The Jordan–Wigner solution of a cluster–Ising model on an open chain of five sites

Each site has a spin ½ with Pauli matrices X, Y, Z, and a string is a product of these. Enclose the lowest eigenvalue E₀ of
  (a) H = X₁Z₂X₃ + X₂Z₃X₄ + X₃Z₄X₅ − 2Y₁Y₂ − 2Y₂Y₃ − 2Y₃Y₄ − 2Y₄Y₅
  (b) H = X₁Z₂X₃ + X₂Z₃X₄ + X₃Z₄X₅ − Y₁Y₂ − Y₂Y₃ − Y₃Y₄ − Y₄Y₅
  (c) H = X₁Z₂X₃ + 2X₂Z₃X₄ + 2X₃Z₄X₅ − 2Y₁Y₂ − 2Y₂Y₃ − 2Y₃Y₄ + Y₄Y₅
  (d) H = −X₁Z₂X₃ − X₂Z₃X₄ − X₃Z₄X₅ + 2Y₁Y₂ + Y₂Y₃ + Y₃Y₄ + 2Y₄Y₅

Bounds, including intermediate ones, are rounded outwards (lower ones down, upper ones up). Percentages come from the rounded numbers as printed.

(a) Let aⱼ = Z₁⋯Zⱼ₋₁Xⱼ and bⱼ = Z₁⋯Zⱼ₋₁Yⱼ, which all anticommute and square to 1. Then X₁Z₂X₃ = ia₃b₁, X₂Z₃X₄ = ia₄b₂, X₃Z₄X₅ = ia₅b₃, Y₁Y₂ = ia₁b₂, Y₂Y₃ = ia₂b₃, Y₃Y₄ = ia₃b₄, Y₄Y₅ = ia₄b₅. So H = Σ Mⱼₖ iaⱼbₖ. Rotating the a's and the b's separately makes M diagonal, so the levels are Σ ±ε over its singular values ε.

Here M = [[0, −2, 0, 0, 0], [0, 0, −2, 0, 0], [1, 0, 0, −2, 0], [0, 1, 0, 0, −2], [0, 0, 1, 0, 0]] and MMᵀ = [[4, 0, 0, −2, 0], [0, 4, 0, 0, −2], [0, 0, 5, 0, 0], [−2, 0, 0, 5, 0], [0, −2, 0, 0, 1]], with characteristic polynomial x⁵ − 19x⁴ + 131x³ − 385x² + 400x = x(x − 5)²(x² − 9x + 16). Its roots x = ε² give
  ε² = 5, so ε = √5, twice
  ε² = 0, so ε = 0
  ε² = 9/2 − √17/2, so 1.561 < ε < 1.562
  ε² = 9/2 + √17/2, so 2.561 < ε < 2.562
The lowest level is at least −1.562 − √5 − √5 − 2.562 = −1031/250 − 2√5 ≥ −8.597 and at most −8.594.

So −8.597 ≤ E₀ ≤ −8.594, and a zero mode makes it degenerate. The term-by-term bound, −11, is 28% deeper than this lower bound.

(b) Here M = [[0, −1, 0, 0, 0], [0, 0, −1, 0, 0], [1, 0, 0, −1, 0], [0, 1, 0, 0, −1], [0, 0, 1, 0, 0]] and MMᵀ = [[1, 0, 0, −1, 0], [0, 1, 0, 0, −1], [0, 0, 2, 0, 0], [−1, 0, 0, 2, 0], [0, −1, 0, 0, 1]], with characteristic polynomial x⁵ − 7x⁴ + 17x³ − 16x² + 4x = x(x − 2)²(x² − 3x + 1). Its roots x = ε² give
  ε² = 2, so ε = √2, twice
  ε² = 0, so ε = 0
  ε² = 3/2 − √5/2, so 0.618 < ε < 0.619
  ε² = 3/2 + √5/2, so 1.618 < ε < 1.619
The lowest level is at least −0.619 − √2 − √2 − 1.619 = −1119/500 − 2√2 ≥ −5.067 and at most −5.064.

So −5.067 ≤ E₀ ≤ −5.064, and a zero mode makes it degenerate. The term-by-term bound, −7, is 38% deeper than this lower bound.

(c) Here M = [[0, −2, 0, 0, 0], [0, 0, −2, 0, 0], [1, 0, 0, −2, 0], [0, 2, 0, 0, 1], [0, 0, 2, 0, 0]] and MMᵀ = [[4, 0, 0, −4, 0], [0, 4, 0, 0, −4], [0, 0, 5, 0, 0], [−4, 0, 0, 5, 0], [0, −4, 0, 0, 4]], with characteristic polynomial x⁵ − 22x⁴ + 161x³ − 412x² + 160x = x(x − 8)(x − 5)(x² − 9x + 4). Its roots x = ε² give
  ε² = 8, so ε = 2√2
  ε² = 5, so ε = √5
  ε² = 0, so ε = 0
  ε² = 9/2 − √65/2, so 0.684 < ε < 0.685
  ε² = 9/2 + √65/2, so 2.92 < ε < 2.921
The lowest level is at least −0.685 − √5 − 2√2 − 2.921 = −1803/500 − 2√2 − √5 ≥ −8.671 and at most −8.668.

So −8.671 ≤ E₀ ≤ −8.668, and a zero mode makes it degenerate. The term-by-term bound, −12, is 38% deeper than this lower bound.

(d) Here M = [[0, 2, 0, 0, 0], [0, 0, 1, 0, 0], [−1, 0, 0, 1, 0], [0, −1, 0, 0, 2], [0, 0, −1, 0, 0]] and MMᵀ = [[4, 0, 0, −2, 0], [0, 1, 0, 0, −1], [0, 0, 2, 0, 0], [−2, 0, 0, 5, 0], [0, −1, 0, 0, 1]], with characteristic polynomial x⁵ − 13x⁴ + 56x³ − 100x² + 64x = x(x − 2)²(x² − 9x + 16). Its roots x = ε² give
  ε² = 2, so ε = √2, twice
  ε² = 0, so ε = 0
  ε² = 9/2 − √17/2, so 1.561 < ε < 1.562
  ε² = 9/2 + √17/2, so 2.561 < ε < 2.562
The lowest level is at least −√2 − √2 − 1.562 − 2.562 = −1031/250 − 2√2 ≥ −6.953 and at most −6.950.

So −6.953 ≤ E₀ ≤ −6.950, and a zero mode makes it degenerate. The term-by-term bound, −9, is 29% deeper than this lower bound.